The one-dimensional exponential model of [Be–He]²⁺

Four electrons on a continuous line repel by w(r) = exp(−r/3), in atomic units. Fixed nuclei of charges 4 and 2 at x = −2.5 and 2.5 attract each with v(x) = −4 exp(−|x + 2.5|/3) − 2 exp(−|x − 2.5|/3). E is the lowest singlet. Nuclear repulsion is not included.

Bounds, including those on v and orbital energies, are rounded outwards (lower ones down, upper ones up). Gaps come from the printed numbers.

Cutting the line at ±11 with Neumann conditions can only lower E, and v ≥ −0.258 outside. With one, two, three or four electrons out there, their repulsion dropped and the rest bounded as below, the energy is at least −8.078 − 0.258 = −8.336, −6.234 − 2 × 0.258 = −6.750, −3.502 − 3 × 0.258 = −4.276 or −4 × 0.258 = −1.032. So a lower bound for |x| < 11 holds on the whole line, up to −8.336.

At the nuclei, v(−2.5) = −4 − 2 exp(−5/3) = −4.378 and v(2.5) = −4 exp(−5/3) − 2 = −2.756. Inside the cuts, orbitals 1 to 5 have energies of at least −3.502, −2.589, −2.302, −1.959, −1.566. Dropping w gives E ≥ −2 × 3.502 − 2 × 2.589 = −12.182.

A preliminary trial state gives E ≤ −9.29. Bazley's inequality w ≥ P[P(w + c)⁻¹P]⁻¹P − c holds for any projection P and shift c > 0. If P keeps the orbital products with energy under the cutoff −9.29 + 6c, all others stay at or above −9.29, and a finite matrix gives the bound. Projected singly, the pairs in the orbitals (1,1,2,2), even or odd under exchange, would trade means for harmonic means:
pair | number | ⟨w⟩ | 1/⟨1/(w + 0.1)⟩ − 0.1
(1,1) even | 1 | 0.783 | 0.754
(1,2) odd | 3 | 0.584 − 0.061 ≈ 0.523 | 0.476
(1,2) even | 1 | 0.584 + 0.061 ≈ 0.645 | 0.567
(2,2) even | 1 | 0.583 | 0.487
First order is about −12.182 + 0.783 + 3 × 0.523 + 0.645 + 0.583 ≈ −8.602. The cutoff −8.69 keeps 110 singlets and gives −9.306. The best trial state's main configurations in the first eight orbitals have these uncertified weights.
orbitals | energy | in that matrix's lowest state | in the best trial state
(1,1,2,3) | −2 × 3.502 − 2.589 − 2.302 = −11.895 | 0.5314 | 0.5313
(1,1,2,2) | −2 × 3.502 − 2 × 2.589 = −12.182 | 0.1661 | 0.1663
(1,1,2,4) | −2 × 3.502 − 2.589 − 1.959 = −11.552 | 0.1182 | 0.1177
(1,1,3,3) | −2 × 3.502 − 2 × 2.302 = −11.608 | 0.0893 | 0.0889
(1,1,3,4) | −2 × 3.502 − 2.302 − 1.959 = −11.265 | 0.0283 | 0.0278
(1,1,2,5) | −2 × 3.502 − 2.589 − 1.566 = −11.159 | 0.0178 | 0.0175
(1,2,3,3) | −3.502 − 2.589 − 2 × 2.302 = −10.695 | 0.0115 | 0.0115
all others | – | 0.0374 | 0.0390

Rayleigh–Ritz with walls at ±11 gives upper bounds, and gaps are relative to w's effect, 2.88.
c | cutoff | Neumann states | lower | upper | gap | time
0.1 | −8.69 | 110 | −9.3058 | −9.2984 | 0.26% | 70 ms
0.3 | −7.49 | 309 | −9.3023 | −9.2990 | 0.11% | 0.14 s
0.7 | −5.09 | 1557 | −9.3005 | −9.2993 | 0.042% | 1.6 s
So −9.3005 ≤ E ≤ −9.2993. Removing electrons in turn (the least spin is lowest, by Lieb–Mattis) leaves [Be–He]³⁺ in [−8.07684, −8.07623], costing 1.22246 to 1.22427, then [Be–He]⁴⁺ in [−6.23329, −6.23327], costing 1.84294 to 1.84357, then [Be–He]⁵⁺ in [−3.50186, −3.50185], costing 2.73141 to 2.73144.

Moving the two nuclei gives:
distance | nuclear repulsion | that plus E
4 | 8w(4) = 2.1088 | [−7.8018, −7.8000]
4.5 | 8w(4.5) = 1.7850 | [−7.8009, −7.7991]
5 | 8w(5) = 1.511005 | [−7.7895, −7.7882]
5.5 | 8w(5.5) = 1.2790 | [−7.7769, −7.7735]
6.5 | 8w(6.5) = 0.9165 | [−7.7539, −7.7503]